Proving Temple's hypothesis for ¹Σg⁺, ³Σu⁺ and ¹Σu⁺ in Li₂H⁵⁺ (line, R = 0.6 bohr)

Two electrons move in the continuum around fixed nuclei: Li(1), H and Li(2) lie on a line in that order, with spacing R, where R = 0.6. In atomic units Ĥ = h₁ + h₂ + 1/r₁₂, with h = −∇²/2 − 3/r_Li(1) − 1/r_H − 3/r_Li(2). Energies omit the nuclear repulsion, 2·3/0.6 + 9/1.2 = 17.5. The point group is D∞h, of whose rotations about the z axis only multiples of 45° are used to sort the states. In each of the sectors ¹Σg⁺ (totally symmetric), ³Σu⁺ (transforming like z) and ¹Σu⁺, the levels are E₀ ≤ E₁ ≤ …, with each multiplet counted once. How much repulsion must a bound on E₁ keep for Temple's inequality to bound E₀?

Bounds are rounded outwards (lower ones and ρ down, upper ones up). Gaps and widths come from the printed numbers, and the gaps are rounded up.

For a normalized ψ of K symmetrized correlated Gaussians, λ = ⟨Ĥ⟩ is an upper bound and r = (Ĥ − λ)ψ is the residual. If λ < ρ ≤ E₁, then (Ĥ − E₀)(Ĥ − ρ) ≥ 0, which gives Temple's E₀ ≥ λ − ‖r‖²/(ρ − λ). Even with half its kinetic energy, h is certified to stay above −14.2. So with T the electrons' kinetic energy and any s > 0, Ĥ + c ≥ (T + s)/2 for c = 28.4 + s/2. Dividing the product by Ĥ + c discounts the residual's short wavelengths, and gives the weighted bound E₀ ≥ λ − μ(ρ + c)/(ρ − λ) for a certified μ ≥ 2⟨r|(T + s)⁻¹|r⟩. Both norms are rounded up far enough to cover the rounding of λ.

The states of h below −1.25 are counted by the eigenvalues above 1 of its Birman–Schwinger kernel. Expanding that in 1950 Sturmians, with a bound on the rest, shows that eigenvalue number 30 is at most 0.97, so there are only 29: 5×σg + 4×σu + 4×πu + 2×πg + 2×δg + δu + φu. Gaussian orbitals |i⟩ approximate those, and 2×σg + πg + σu + πu more, marked °, allow for correlation. Bounds on their residuals prove h ≥ Σ eᵢ|i⟩⟨i| − 1.25(1 − P), where P projects on all 36. These are the main ones used below, with their radius about the centre of charge, their mean inverse distance from each kind of centre (which shows where they sit) and their e:

orbital | √⟨r²⟩ | ⟨1/r_Li(1)⟩ | ⟨1/r_H⟩ | e
1σg | 0.659 | 1.94 | 2.10 | −9.471
1σu | 0.796 | 2.14 | 1.50 | −7.773
2σg | 1.31 | 1.11 | 1.37 | −3.755
3σg | 1.5 | 0.97 | 0.87 | −3.411
2σu | 1.9 | 0.77 | 0.68 | −2.885
4σg | 2.8 | 0.52 | 0.63 | −1.924
4σu | 3.5 | 0.42 | 0.39 | −1.567
6σg° | 1.8 | 1.13 | 2.09 | −0.955
7σg° | 1.7 | 2.05 | 1.18 | −0.628
5σu° | 1.8 | 1.59 | 1.21 | −0.275

Without repulsion a configuration has its bare energy, the sum of its e. A state with an electron outside P is only known to lie above −9.471 − 1.25 = −10.721, a ceiling on every bound from these orbitals. Bazley's projection restores part of the repulsion: by Cauchy–Schwarz, 1/r₁₂ is at least the operator that is (Q r₁₂ Q)⁻¹ on a set Q of configurations and 0 elsewhere, so that replacement lowers every level. A bound is set either by an eigenvalue of the matrix inside Q or by something left outside. Q starts from the lowest two configurations. Each later step adds the lowest one outside if that holds the bound down, and otherwise the one that gains most at that step. The first few give a certificate: with their bare energies D on a diagonal and a rounded matrix M ≥ Q r₁₂ Q, completing squares in D + M⁻¹ − x leaves as many negative ones as there are eigenvalues below x. That is done with the exact M⁻¹ and shown rounded, without terms under 0.0005, and rounding M and x can leave it a little below the table's row for the same configurations. The conclusions use each table's last row, and not these short certificates. Each table also shows how far below λ the two bounds on E₀ fall with that ρ, rounded up.

¹Σg⁺ has 7·8/2 (σg⊗σg) + 5·6/2 (σu⊗σu) + 5·6/2 (πu⊗πu) + 3·4/2 (πg⊗πg) + 2·3/2 (δg⊗δg) + 1·2/2 (δu⊗δu) + 1·2/2 (φu⊗φu) = 69 configurations. With K = 256 (33 s), λ = −17.49516239, ‖r‖² = 0.310, s = 5, c = 30.9 and μ = 1.12×10⁻⁶.

added to Q | its bare energy | ρ set by | ρ | ρ − λ | Temple gap | weighted gap
nothing |  | (1σu)² | −15.546 | 1.94916239 | 0.160 | 0.00000883
(1σg)² | −9.471 − 9.471 = −18.942 | (1σu)² | −15.546 | 1.94916239 | 0.160 | 0.00000883
(1σu)² | −7.773 − 7.773 = −15.546 | Q's matrix | −14.422 | 3.07316239 | 0.101 | 0.00000601
1σu 2σu | −7.773 − 2.885 = −10.658 | Q's matrix | −14.396 | 3.09916239 | 0.101 | 0.00000597
1σu 5σu° | −7.773 − 0.275 = −8.048 | Q's matrix | −14.376 | 3.11916239 | 0.0994 | 0.00000594
1σu 4σu | −7.773 − 1.567 = −9.340 | Q's matrix | −14.358 | 3.13716239 | 0.0989 | 0.00000591
1σg 3σg | −9.471 − 3.411 = −12.882 | Q's matrix | −14.341 | 3.15416239 | 0.0983 | 0.00000588
all 69 |  | Q's matrix | −14.221 | 3.27416239 | 0.0947 | 0.00000571

Dropping the repulsion already gives ρ > λ. For the first three, with x = −14.399:

rows of M | rows of M⁻¹, to four decimals | diagonal of D + M⁻¹ − x
0.847  −0.264  −0.017 | 1.2906  0.3498  0.0486 | −3.2524
−0.264  1.002  −0.200 | 0.3498  1.1143  0.1211 | −0.0327
−0.017  −0.200  1.889 | 0.0486  0.1211  0.5426 | 4.2836

The quadratic form is about 4.284(v₃ + 0.011v₁ + 0.028v₂)² − 3.253(v₁ − 0.107v₂)² + 0.0012v₂². Outside Q nothing is below 1σg 2σg at −13.226, so E₁ ≥ −14.399, against the table's −14.396.

³Σu⁺ has 7·5 (σg⊗σu) + 5·3 (πu⊗πg) + 2·1 (δg⊗δu) = 52 configurations. With K = 256 (32 s), λ = −16.32202234, ‖r‖² = 0.346, s = 5, c = 30.9 and μ = 9.10×10⁻⁷.

added to Q | its bare energy | ρ set by | ρ | ρ − λ | Temple gap | weighted gap
nothing |  | 1σg 2σu | −12.356 | 3.96602234 | 0.0873 | 0.00000426
1σg 1σu | −9.471 − 7.773 = −17.244 | 1σg 2σu | −12.356 | 3.96602234 | 0.0873 | 0.00000426
1σg 2σu | −9.471 − 2.885 = −12.356 | Q's matrix | −11.820 | 4.50202234 | 0.0769 | 0.00000386
1σg 4σu | −9.471 − 1.567 = −11.038 | Q's matrix | −11.806 | 4.51602234 | 0.0767 | 0.00000385
1σg 5σu° | −9.471 − 0.275 = −9.746 | Q's matrix | −11.786 | 4.53602234 | 0.0763 | 0.00000384
1σu 4σg | −7.773 − 1.924 = −9.697 | Q's matrix | −11.783 | 4.53902234 | 0.0763 | 0.00000384
1σu 6σg° | −7.773 − 0.955 = −8.728 | Q's matrix | −11.778 | 4.54402234 | 0.0762 | 0.00000383
all 52 |  | Q's matrix | −11.765 | 4.55702234 | 0.0760 | 0.00000383

Dropping the repulsion already gives ρ > λ. For the first three, with x = −11.807:

rows of M | rows of M⁻¹, to four decimals | diagonal of D + M⁻¹ − x
1.200  −0.141  −0.061 | 0.8427  0.0691  0.0248 | −4.5943
−0.141  1.883  −0.457 | 0.0691  0.5550  0.0772 | 0.0060
−0.061  −0.457  3.341 | 0.0248  0.0772  0.3103 | 1.0793

The quadratic form is about −4.594(v₁ − 0.015v₂ − 0.005v₃)² + 1.079(v₃ + 0.072v₂)² + 0.0014v₂². Outside Q nothing is below 1σu 2σg at −11.528, so E₁ ≥ −11.807, against the table's −11.806.

¹Σu⁺ has 7·5 (σg⊗σu) + 5·3 (πu⊗πg) + 2·1 (δg⊗δu) = 52 configurations. With K = 256 (35 s), λ = −15.36511919, ‖r‖² = 0.318, s = 5, c = 30.9 and μ = 1.37×10⁻⁶.

added to Q | its bare energy | ρ set by | ρ | ρ − λ | Temple gap | weighted gap
nothing |  | 1σg 2σu | −12.356 | 3.00911919 | 0.106 | 0.00000845
1σg 1σu | −9.471 − 7.773 = −17.244 | 1σg 2σu | −12.356 | 3.00911919 | 0.106 | 0.00000845
1σg 2σu | −9.471 − 2.885 = −12.356 | Q's matrix | −11.806 | 3.55911919 | 0.0894 | 0.00000735
1σg 5σu° | −9.471 − 0.275 = −9.746 | Q's matrix | −11.790 | 3.57511919 | 0.0890 | 0.00000733
1σg 4σu | −9.471 − 1.567 = −11.038 | Q's matrix | −11.763 | 3.60211919 | 0.0883 | 0.00000728
1σu 7σg° | −7.773 − 0.628 = −8.401 | Q's matrix | −11.758 | 3.60711919 | 0.0882 | 0.00000728
1σu 2σg | −7.773 − 3.755 = −11.528 | Q's matrix | −11.754 | 3.61111919 | 0.0881 | 0.00000727
all 52 |  | Q's matrix | −11.732 | 3.63311919 | 0.0876 | 0.00000723

Dropping the repulsion already gives ρ > λ. For the first three, with x = −11.791:

rows of M | rows of M⁻¹, to four decimals | diagonal of D + M⁻¹ − x
0.672  −0.165  −0.114 | 1.5511  0.1581  0.1425 | −3.9019
−0.165  1.873  −0.282 | 0.1581  0.5650  0.1141 | 0.0000
−0.114  −0.282  1.554 | 0.1425  0.1141  0.6747 | 2.7197

The quadratic form is about −3.902(v₁ − 0.041v₂ − 0.037v₃)² + 2.725(v₃ + 0.044v₂)² + 0.0011v₂². Outside Q nothing is below 1σu 2σg at −11.528, so E₁ ≥ −11.791, against the table's −11.790.

Below, E₀ is enclosed by λ and the smallest gap. Separate Ritz calculations bound E₁ from above. The width of E₀'s enclosure is given relative to the ionization energy (the ion's ground energy, from a separate trial function, less this level's upper bound: −9.471 + 17.495 = 8.024 for ¹Σg⁺, −9.471 + 16.322 = 6.851 for ³Σu⁺, −9.471 + 15.365 = 5.894 for ¹Σu⁺).

sector | leading configurations of E₀ → E₁ (uncertified) | E₀ | width | E₁ | E₁ − E₀
¹Σg⁺ | (1σg)² (97%) → (1σu)² (94%) | [−17.49516810, −17.49516239] | 0.000071% | [−14.221, −14.105] | [3.274, 3.391]
³Σu⁺ | 1σg 1σu (over 99%) → 1σg 2σu (97%) | [−16.32202617, −16.32202234] | 0.000056% | [−11.765, −11.752] | [4.557, 4.571]
¹Σu⁺ | 1σg 1σu (98%) → 1σg 2σu (94%) | [−15.36512642, −15.36511919] | 0.00012% | [−11.732, −11.700] | [3.633, 3.666]

The second Ritz value of ψ's Gaussians, −11.713 in ³Σu⁺ and −11.681 in ¹Σu⁺, is above E₁ and would be a false ρ. The lowest triplet is ³Σu⁺, as the same methods give ³Πu ≥ −12.955, ³Σg⁺ ≥ −12.427, ³Πg ≥ −11.614 and at least −11.306 in every other sector.